Two electrons on a ring with a barrier

Two electrons (ħ = m = 1) move in the continuum on a ring of circumference 16, with −8 ≤ x ≤ 8, in the potential v(x) = χ[−0.25, 0.25], where χ is 1 on its interval and 0 elsewhere. They have the softened Coulomb repulsion w(r) = 2/√(r² + 0.0625) along the chord r = (16/π)|sin(πΔx/16)|. E is the lowest singlet without flux. What does a flux Φ of half a quantum do?

Bounds, including those on w and one-electron levels, are rounded outwards (lower ones down, upper ones up). Tabulated gaps come from the printed numbers.

The lowest one-electron levels are:
Φ | orbital | free wavenumber | energy to first order in v | certified at least
0 | 1 | 0 | 0 + 0.031 | 0.012
0 | 2, 3 | ±(1/8)π | 0.077 + 0.031 ± 0.031 | 0.077, 0.123
0 | 4, 5 | ±(1/4)π | 0.308 + 0.031 ± 0.030 | 0.309, 0.365
½ | 1, 2 | ±(1/16)π | 0.019 + 0.031 ± 0.031 | 0.019, 0.052
Dropping w gives E ≥ 2 × 0.012 = 0.024, and w ≥ w(16/π) ≥ 0.392 raises that to 0.416.

A preliminary trial state gives E ≤ 0.53. Bazley's inequality w ≥ P[P(w + c)⁻¹P]⁻¹P − c holds for any projection P and shift c > 0. If P keeps the orbital products with energy under the cutoff 0.53 + c, all others stay at or above 0.53, and a finite matrix gives the bound. For the orbitals (1,1) alone, ⟨w⟩ ≈ 1.249 would become 1/0.6701 − 0.7 ≈ 0.792 at c = 0.7. The cutoff 1.23 keeps 25 singlets and gives 0.526. The best trial state's main configurations in the first eight orbitals have these uncertified weights.
orbitals | energy | in that matrix's lowest state | in the best trial state
(1,1) | 2 × 0.012 = 0.024 | 0.5179 | 0.5177
(2,2) | 2 × 0.077 = 0.154 | 0.3014 | 0.3015
(1,3) | 0.012 + 0.123 = 0.135 | 0.1251 | 0.1251
(3,3) | 2 × 0.123 = 0.246 | 0.0494 | 0.0494
(3,5) | 0.123 + 0.365 = 0.488 | 0.0023 | 0.0023
(4,4) | 2 × 0.309 = 0.618 | 0.0016 | 0.0016
(1,5) | 0.012 + 0.365 = 0.377 | 0.0015 | 0.0015
all others | – | 0.0008 | 0.0009

Rayleigh–Ritz gives upper bounds, and gaps are relative to w's effect, 0.502.
c | cutoff | states | lower | upper | gap | time
0.7 | 1.23 | 25 | 0.526343 | 0.526370 | 0.0054% | 30 ms
3 | 3.53 | 74 | 0.5263473 | 0.5263557 | 0.0017% | 40 ms
10 | 10.53 | 220 | 0.5263482 | 0.5263548 | 0.0013% | 90 ms
At the fixed cutoff 3.53, c = 0.15 gives 0.5263455, c = 1.5 gives 0.5263467, c = 3 gives 0.5263473 and c = 3.3 gives only the omitted states' 3.53 − 3.3 = 0.23. Altogether 0.5263482 ≤ E ≤ 0.5263548. Even without w, the enclosures of the orbital energies would leave a gap of 3.6×10⁻⁶.

The same method encloses the other states.
state | bound without w | main orbitals and weight | lower | upper | minus E
lowest triplet at Φ = 0 | 0.089 | (1,2), 92% | 0.5417164 | 0.5417199 | [0.0153616, 0.0153717]
lowest singlet at Φ = ½ | 0.038 | (2,2), 39% | 0.5416717 | 0.5416747 | [0.0153169, 0.0153265]
lowest triplet at Φ = ½ | 0.071 | (1,2), 92% | 0.526396 | 0.526412 | [0.0000412, 0.0000638]
The flux raises the ground state by between 0.0000412 and 0.0000638. The ground state is a singlet at Φ = 0 and a triplet at Φ = ½.

Other repulsions give:
w | ground state at Φ = 0 | at Φ = ½ | shift
0.2/√(r² + 0.0625) | singlet [0.10980, 0.10981] | triplet [0.12136, 0.12138] | [0.01155, 0.01158]
0.5/√(r² + 0.0625) | singlet [0.18946, 0.18947] | triplet [0.19233, 0.19234] | [0.00286, 0.00288]
1/√(r² + 0.0625) | singlet [0.30577, 0.30578] | triplet [0.30633, 0.30634] | [0.00055, 0.00057]
3/√(r² + 0.0625) | singlet [0.74126, 0.74128] | triplet [0.74127, 0.74129] | [−0.00001, 0.00003]